Order of two Bloch levels at Γ in a body-centred orthorhombic lattice with space group Ima2

A particle in the infinite continuum has H = −∇² + V, with

V = 1.5 C₁ − 2 C₂ + 0.8 C₃
C₁ = sin x sin y
C₂ = cos y cos z
C₃ = sin 2z

The coordinates are the phases bᵢ·r of the conventional cell's reciprocal basis, so ∇² = ∂x² + 1.5∂y² + 2∂z², with energies in units of ħ²b₁²/2m. Reciprocal vectors G = (h, j, l) have integer entries with h + j + l even, and |G|² = h² + 1.5j² + 2l².

At Bloch vector k = (0, 0, 0), sector A is even under (x, y, z) → (−x + π, y, z), and odd under (−x, −y, z). Sector B is even under (x + π, −y, z), and odd under (−x + π, y, z). Bound their lowest levels, E_A and E_B, and Δ = E_B − E_A.

Bounds are rounded outwards (lower ones down, upper ones up). Percentages and bounds on Δ come from the printed numbers.

Term by term V ≥ −(1.5×1 + 2×1 + 0.8×1) = −4.3, and subdividing the cell proves V ≥ v = −2.99.

Sector A has symmetrized waves of kinetic energy 2.5, 3, 3, …, of which eleven are needed.

function | kinetic energy t | mean square
f₁ = sin x cos y | 2.5 | 1/4
f₂ = sin x sin z | 3 | 1/4
f₃ = sin x cos z | 3 | 1/4
f₄ = sin y cos z | 3.5 | 1/4
f₅ = sin 2y | 6 | 1/2
f₆ = cos 2x sin y cos z | 7.5 | 1/8
f₇ = sin x cos 2y cos z | 9 | 1/8
f₈ = cos 2x sin 2y | 10 | 1/4
f₉ = sin x cos y sin 2z | 10.5 | 1/8
f₁₀ = sin x cos y cos 2z | 10.5 | 1/8
f₁₁ = sin x sin 3z | 19 | 1/4

C₁f₁ = (1/4) f₅ − (1/4) f₈
C₂f₁ = (1/2) f₃ + (1/2) f₇
C₃f₁ = f₉
Vf₁ = −f₃ + 0.375 f₅ − f₇ − 0.375 f₈ + 0.8 f₉
C₁f₃ = (1/2) f₄ − (1/2) f₆
C₂f₃ = (1/2) f₁ + (1/2) f₁₀
C₃f₃ = (1/2) f₂ + (1/2) f₁₁
Vf₃ = −f₁ + 0.4 f₂ + 0.75 f₄ − 0.75 f₆ − f₁₀ + 0.4 f₁₁

So f₁ has energy θ = 2.5, and squared couplings (after normalization) w₃ = 1² = 1, w₅ = 0.375²×2 = 0.28125, w₇ = 1²/2 = 0.5, w₈ = 0.375² = 0.140625 and w₉ = 0.8²/2 = 0.32. Orthogonal to f₁ and f₃, H ≥ t + v ≥ 3 − 2.99 = 0.01. So E = −0.1 is a lower bound if the Schur complement of H − E on f₁ and f₃ is nonnegative. Each other function lowers that by at most the product of its couplings over t + v − E, which leaves 1/4 × [[a, b], [b, c]], with
a = 2.6 − 0.28125/3.11 − 0.5/6.11 − 0.140625/7.11 − 0.32/7.61 ≥ 2.365
c = 3.1 − 0.16/0.11 − 0.5625/0.61 − 0.28125/4.61 − 0.5/7.61 − 0.16/16.11 ≥ 0.586
b = −1
As a > 0 and ac ≥ b², E_A ≥ −0.1. From above, f₁ + u f₃ has energy (2.5 − 2 u + 3 u²)/(1 + u²), and u = 0.78 gives E_A ≤ 1.72.

Sector B starts at t = 2.5, 4, 7.5, …, of which eight are needed.

function | t | mean square
g₁ = cos x sin y | 2.5 | 1/4
g₂ = sin 2x | 4 | 1/2
g₃ = sin 2x cos y cos z | 7.5 | 1/8
g₄ = cos x sin 2y cos z | 9 | 1/8
g₅ = sin 2x cos 2y | 10 | 1/4
g₆ = cos 3x sin y | 10.5 | 1/4
g₇ = cos x sin y sin 2z | 10.5 | 1/8
g₈ = sin 2x sin 2z | 12 | 1/4

C₁g₁ = (1/4) g₂ − (1/4) g₅
C₂g₁ = (1/2) g₄
C₃g₁ = g₇
Vg₁ = 0.375 g₂ − g₄ − 0.375 g₅ + 0.8 g₇
C₁g₂ = (1/2) g₁ − (1/2) g₆
C₂g₂ = g₃
C₃g₂ = g₈
Vg₂ = 0.75 g₁ − 2 g₃ − 0.75 g₆ + 0.8 g₈

Here θ = 2.5, and w₂ = 0.375²×2 = 0.28125, w₄ = 1²/2 = 0.5, w₅ = 0.375² = 0.140625 and w₇ = 0.8²/2 = 0.32. Keeping g₁ and g₂, with E = 2.08 below 7.5 − 2.99:
a = 0.42 − 0.5/3.93 − 0.140625/4.93 − 0.32/5.43 ≥ 0.205
c = 3.84 − 2/2.43 − 0.5625/5.43 − 0.64/6.93 ≥ 2.821
b = 0.75
As a > 0 and ac ≥ b², E_B ≥ 2.08. From above, g₁ + u g₂ has energy (2.5 + 1.5 u + 8 u²)/(1 + 2 u²), and u = −0.22 gives E_B ≤ 2.34.

So far 0.36 ≤ Δ ≤ 2.44, which already puts A lower. Now let P project on a sector's n functions of least kinetic energy, listed above or not. Ritz's upper bound ignores the rest. Schur's lower bound keeps the couplings to them, but lowers V to −2.99 among them. Aronszajn's lowers W = V + 2.99 ≥ 0 to WP(PWP)⁻¹PW, and also bounds the second level, which Temple's inequality needs.

sector | n | Ritz (upper) | Schur | Aronszajn | Temple | (upper − best lower)/splitting | time
A | 1 | 2.50 | −0.37 | −0.05 | no bound | 301% | 4 ms
A | 3 | 1.68 | 0.21 | 0.43 | no bound | 148% | 4 ms
A | 8 | 1.43 | 1.30 | 1.31 | 0.51 | 14% | 5 ms
A | 18 | 1.3444 | 1.3350 | 1.3354 | 1.2102 | 1.1% | 5 ms
A | 41 | 1.33666 | 1.33644 | 1.33645 | 1.33166 | 0.025% | 8 ms
A | 92 | 1.3364710 | 1.3364694 | 1.3364694 | 1.3364003 | 0.00019% | 18 ms
B | 1 | 2.50 | 0.82 | 0.92 | no bound | 187% | 4 ms
B | 4 | 2.32 | 2.10 | 2.12 | 1.67 | 24% | 3 ms
B | 10 | 2.1899 | 2.1807 | 2.1814 | 2.1458 | 1.0% | 5 ms
B | 24 | 2.18384 | 2.18327 | 2.18328 | 2.17715 | 0.066% | 6 ms
B | 54 | 2.1833441 | 2.1833393 | 2.1833394 | 2.1832525 | 0.00055% | 10 ms

Hence 0.8468684 ≤ Δ ≤ 0.8468747, and A is lower. Among all the levels at this k (uncertified), E_A is band 2 and E_B is band 4.

First-order perturbation theory gives Δ = 0, missing the splitting. Second order gives 2.5 − 1/0.5 − 0.28125/3.5 − 0.5/6.5 − 0.140625/7.5 − 0.32/8 ≈ 0.2840 for A, which is provably too low, by about 124% of |Δ|. For B it gives 2.5 − 0.28125/1.5 − 0.5/6.5 − 0.140625/7.5 − 0.32/8 ≈ 2.1768, which is provably too low, by about 0.77% of |Δ|.

Against E_A ≈ 1.3365, at n = 8 the Ritz value, 1.4251, is 0.0886 too high and the Schur bound, 1.3000, is 0.0365 too low. The omitted part of the state has mean kinetic energy 11 and mean potential −0.6 (uncertified), where the bound assumes −2.99. Giving every omitted function the least of their kinetic energies, 9, makes the Schur bound 1.2542, which multiplies its error by 2.3. Using the floor −4.3 instead makes the Schur bound 1.2650, which multiplies its error by 2.0.